Local energies of the antiferromagnetic Ising chain in a tilted field

Each site n ∈ ℤ has a spin ½, with Pauli matrices Xₙ, Yₙ, Zₙ, and

H = Σₙ [ZₙZₙ₊₁ − 0.5 Xₙ − Zₙ].

Bound the ground-state energy per site, e, by Barta's inequality with Jastrow functions.

Bounds are rounded outwards (lower ones down, upper ones and ⟨H⟩ up), but a fraction's decimal after ≈ is rounded to the nearest. Gaps come from the printed bounds.

No off-diagonal element in the z basis is positive. The ground state is then nonnegative, so for any ψ > 0, e is an average of the local energy Hψ/ψ per site over configurations, and at least its minimum.

For ψ = 1 the local energy is −0.5 on the repeated pattern ↑, 1.5 on ↓, −1.5 on ↑↓, −7/6 on ↑↑↓ and −1 on ↑↑↑↓, and a search of all patterns finds nothing lower than −1.5.

For ψ = Πₙ u^((1/2) Zₙ) v^((1/2) ZₙZₙ₊₁), lowering Zₙ multiplies ψ by u⁻¹ v^(−Zₙ₋₁ − Zₙ₊₁) (with the values before the move).

pattern | local energy | at u = 8/5, v = 5/9
↑ | −0.5u⁻¹v⁻² | −1.0125
↓ | 2 − 0.5uv⁻² | −0.5920
↑↓ | −1 − 0.25(u⁻¹v² + uv²) | −1.1717
↑↑↓ | −2/3 − (1/3)u⁻¹ − (1/6)uv² | −0.9573
↑↑↑↓ | −0.5 − 0.125(u⁻¹v⁻² + uv²) − 0.25u⁻¹ | −0.9711

Each piece of the local energy depends on at most three consecutive spins, so a configuration is a path through overlapping words, and the lowest is a cycle. The table shows a few, including the lowest from a search of them all, the pattern ↑↓, so e ≥ −3037/2592 ≈ −1.1717.

For ψ = Πₙ u^((1/2) Zₙ) v^((1/2) ZₙZₙ₊₁) w^((1/2) ZₙZₙ₊₂), lowering Zₙ multiplies ψ by u⁻¹ v^(−Zₙ₋₁ − Zₙ₊₁) w^(−Zₙ₋₂ − Zₙ₊₂).

pattern | local energy | at u = 5/3, v = 1/2, w = 7/6
↑ | −0.5u⁻¹v⁻²w⁻² | −0.8816
↓ | 2 − 0.5uv⁻²w⁻² | −0.4490
↑↓ | −1 − 0.25(u⁻¹v²w⁻² + uv²w⁻²) | −1.1041
↑↑↓ | −2/3 − (1/3)u⁻¹ − (1/6)uv²w² | −0.9612
↑↑↑↓ | −0.5 − 0.125(u⁻¹v⁻²w² + uv²w²) − 0.25u⁻¹w⁻² | −1.0894
↑↑↑↓↓↓ | 1/3 − (1/12)(u⁻¹v⁻²w² + uv⁻²w²) − (1/6)(u⁻¹ + u) | −1.0728

With words of five spins, the search finds no cycle below the pattern ↑↓, so e ≥ −541/490 ≈ −1.1041.

A matrix-product state of bond dimension 16 gives e ≤ −1.0833. Each row below optimizes one factor for every product of z components of its type. The factors printed above were simplified, so a row of the same type can do better. A gap is the distance to −1.0833 as a fraction of |e| ≈ 1.0833.

products | factors | e ≥ | gap | some lowest patterns | ⟨H⟩ in ψ | time
one site | 1 | −1.5 | 38% | ↑↓ | −0.49999 | 0.01 s
pairs, distance ≤ 1 | 2 | −1.149 | 6.1% | ↑, ↓, ↑↓ | −0.990 | 0.01 s
pairs, distance ≤ 2 | 3 | −1.101 | 1.6% | ↑↓, ↑↑↑↓, ↑↑↑↓↓↓ | −1.028 | 0.01 s
pairs, distance ≤ 3 | 4 | −1.099 | 1.4% | ↑↓, ↑↑↓, ↑↑↑↓ | −1.045 | 0.01 s
pairs, distance ≤ 4 | 5 | −1.095 | 1.1% | ↓, ↑↓, ↑↑↓ | −1.048 | 0.02 s
pairs, distance ≤ 5 | 6 | −1.094 | 0.99% | ↓, ↑↓, ↑↑↓ | −1.051 | 0.04 s
pairs, distance ≤ 6 | 7 | −1.0928 | 0.88% | ↓, ↑↓, ↑↑↑↓ | not computed | 0.1 s
degree ≤ 4, distance ≤ 4 | 15 | −1.0858 | 0.23% | ↑, ↓, ↑↓ | −1.065 | 0.07 s
degree ≤ 4, distance ≤ 5 | 26 | −1.0855 | 0.20% | ↑, ↓, ↑↓ | −1.071 | 0.3 s

So local energies and that state give −1.0855 ≤ e ≤ −1.0833. The lower bound comes from the optimized factors of the row “degree ≤ 4, distance ≤ 5”, by a separate certificate that is not printed. For comparison, locally translation-invariant density matrices on six spins give e ≥ −1.0852 (0.1 s). Altogether, with those density matrices, −1.0852 ≤ e ≤ −1.0833.